Bound states of a network with six attractive vertices and four leads

The wires are AB, AC, CE, EH, GI, IJ, IK, IL, KM, LM of length 1; BD, CD, CF, EG of length 2. Half-infinite leads start at H, I, K and L. A continuous ψ has the energy ∫ψ′² + Σαψ(vertex)², with α = −3 at A and M; α = −2 at G, H, J and K; α = 0 at E, F and L; α = 2 at B, C, D and I. Count the levels λ = −κ² below the continuum, and bound them.

Bounds on λ and κ are rounded outwards (lower ones down, upper ones up), and for the supersolution κ coth κℓ is rounded down and κ/sinh κℓ up. Percentages and factors come from the printed bounds, and are rounded up.

For given vertex values, named after the vertices, the least energy is approached with ψ linear on the wires and nearly constant on the leads:

−A² + 7B²/2 + 5C² + 3D² + 5E²/2 + F²/2 − G²/2 − H² + 6I² − J² + 2L² − M² − 2AB − 2AC − BD − CD − 2CE − CF − EG − 2EH − 2GI − 2IJ − 2IK − 2IL − 2KM − 2LM
= (1/2)(F − C)² − (H + E)² − (J + I)² − (A + B + C)² + (9/2)(B + 2C/9 − D/9)² + (53/18)(D − 7C/53)² + (277/53)(C − 53E/277)² + (1833/554)(E − 277G/1833)² − (1055/1833)(G + 1833I/1055)² + (9218/1055)(I − 1055K/9218 − 1055L/9218)² − (1055/9218)(K + L + 9218M/1055)² + 2L² + (8163/1055)M².

With five negative squares, there are exactly five negative levels.

Cutting every wire at its midpoint lowers all levels, and forcing ψ = 0 at a vertex's neighbours raises the lowest. Either way, each attractive vertex is left at the centre of a star, whose κ solves one equation.

vertex | cut star | pinned star
A, M | κ[2 tanh(κ/2)] = 3, κ ≤ 1.981 | κ[2 coth(κ)] = 3, κ ≥ 1.28
G | κ[tanh(κ/2) + tanh(κ)] = 2, κ ≤ 1.362 | κ[coth(κ) + coth(2κ)] = 2, κ ≥ 0.742
H | κ[1 + tanh(κ/2)] = 2, κ ≤ 1.279 | κ[1 + coth(κ)] = 2, κ ≥ 0.796
J | κ[tanh(κ/2)] = 2, κ ≤ 2.4 | κ[coth(κ)] = 2, κ ≥ 1.91
K | κ[1 + 2 tanh(κ/2)] = 2, κ ≤ 1.028 | unbound: Σ1/ℓ = 2 ≥ 2

So −5.76 ≤ λ₁ ≤ −3.64.

For given vertex values, the least energy plus κ²∫ψ² is a quadratic form. Its matrix Q has the diagonal α + κ×(leads) + Σκ coth κℓ and the off-diagonals −κ/sinh κℓ. At κ = 1.95, (κ coth κℓ, κ/sinh κℓ) is (2.030, 0.567) for ℓ = 1; (1.951, 0.079) for ℓ = 2. Rounded down and applied to (2, 1, 1, 1, 1, 1, 1, 1, 3, 57, 1, 1, 2), Q gives

A: 1.060×2 − 0.567×(1 + 1) = 0.986
B: 5.981×1 − 0.567×2 − 0.079×1 = 4.768
C: 9.962×1 − 0.567×(2 + 1) − 0.079×(1 + 1) = 8.103
D: 5.902×1 − 0.079×(1 + 1) = 5.744
E: 6.011×1 − 0.567×(1 + 1) − 0.079×1 = 4.798
F: 1.951×1 − 0.079×1 = 1.872
G: 1.981×1 − 0.079×1 − 0.567×3 = 0.201
H: 1.980×1 − 0.567×1 = 1.413
I: 12.070×3 − 0.567×(1 + 57 + 1 + 1) = 2.19
J: 0.030×57 − 0.567×3 = 0.009
K: 4.010×1 − 0.567×(3 + 2) = 1.175
L: 6.010×1 − 0.567×(3 + 2) = 3.175
M: 1.060×2 − 0.567×(1 + 1) = 0.986

Such a positive vector with no negative row (a supersolution) makes Q positive semidefinite, so λ₁ ≥ −3.8025. In general Q has one negative pivot for each level below −κ². Take the pivots from A to M.

At κ = 1.947 they are 1.06, 5.67, 9.63, 5.90, 5.97, 1.95, 1.98, 1.92, 11.9, 0.00090, 3.16, 4.94, 0.850, and at 1.946 the negative one is J's −1.8×10⁻⁵, so −3.7909 ≤ λ₁ ≤ −3.7869.
At κ = 1.487 they are 0.294, 3.44, 5.73, 4.97, 4.70, 1.49, 1.14, 1.03, 9.63, −0.405, 2.74, 4.74, 0.0013, and at 1.486 the negative ones are J's −0.41 and M's −0.00075, so −2.2112 ≤ λ₂ ≤ −2.2081.
At κ = 1.409 they are 0.176, 1.96, 0.223, 3.99, 1.69, 0.998, 0.986, 0.585, 9.21, −0.470, 2.53, 4.53, −0.159, and at 1.408 the negative ones are D's −2.8, J's −0.47 and M's −0.16, so −1.9853 ≤ λ₃ ≤ −1.9824.
At κ = 0.956 they are −0.425, 6.04, 7.82, 3.98, 3.48, 0.988, 0.262, 0.010, −0.240, 2.38, 0.606, 1.19, −5.64, and at 0.955 the negative ones are A's −0.43, I's −1.8, J's −0.29 and M's −0.78, so −0.9140 ≤ λ₄ ≤ −0.9120.
At κ = 0.816 they are −0.575, 5.49, 7.23, 3.73, 3.19, 0.865, 0.059, −0.370, −0.545, 0.688, −0.447, 7.93, 0.443, and at 0.815 the negative ones are A's −0.58, H's −0.38, I's −0.69, K's −1.2 and M's −0.039, so −0.6659 ≤ λ₅ ≤ −0.6642.

Against those upper bounds, κ² of the deepest cut stars overstates the binding energies by at most 53%, 78%, 98%, a factor of 2.1 and a factor of 2.5, and the supersolution, with κ set just above the numerical ground state's, overstates the first by at most 0.42%.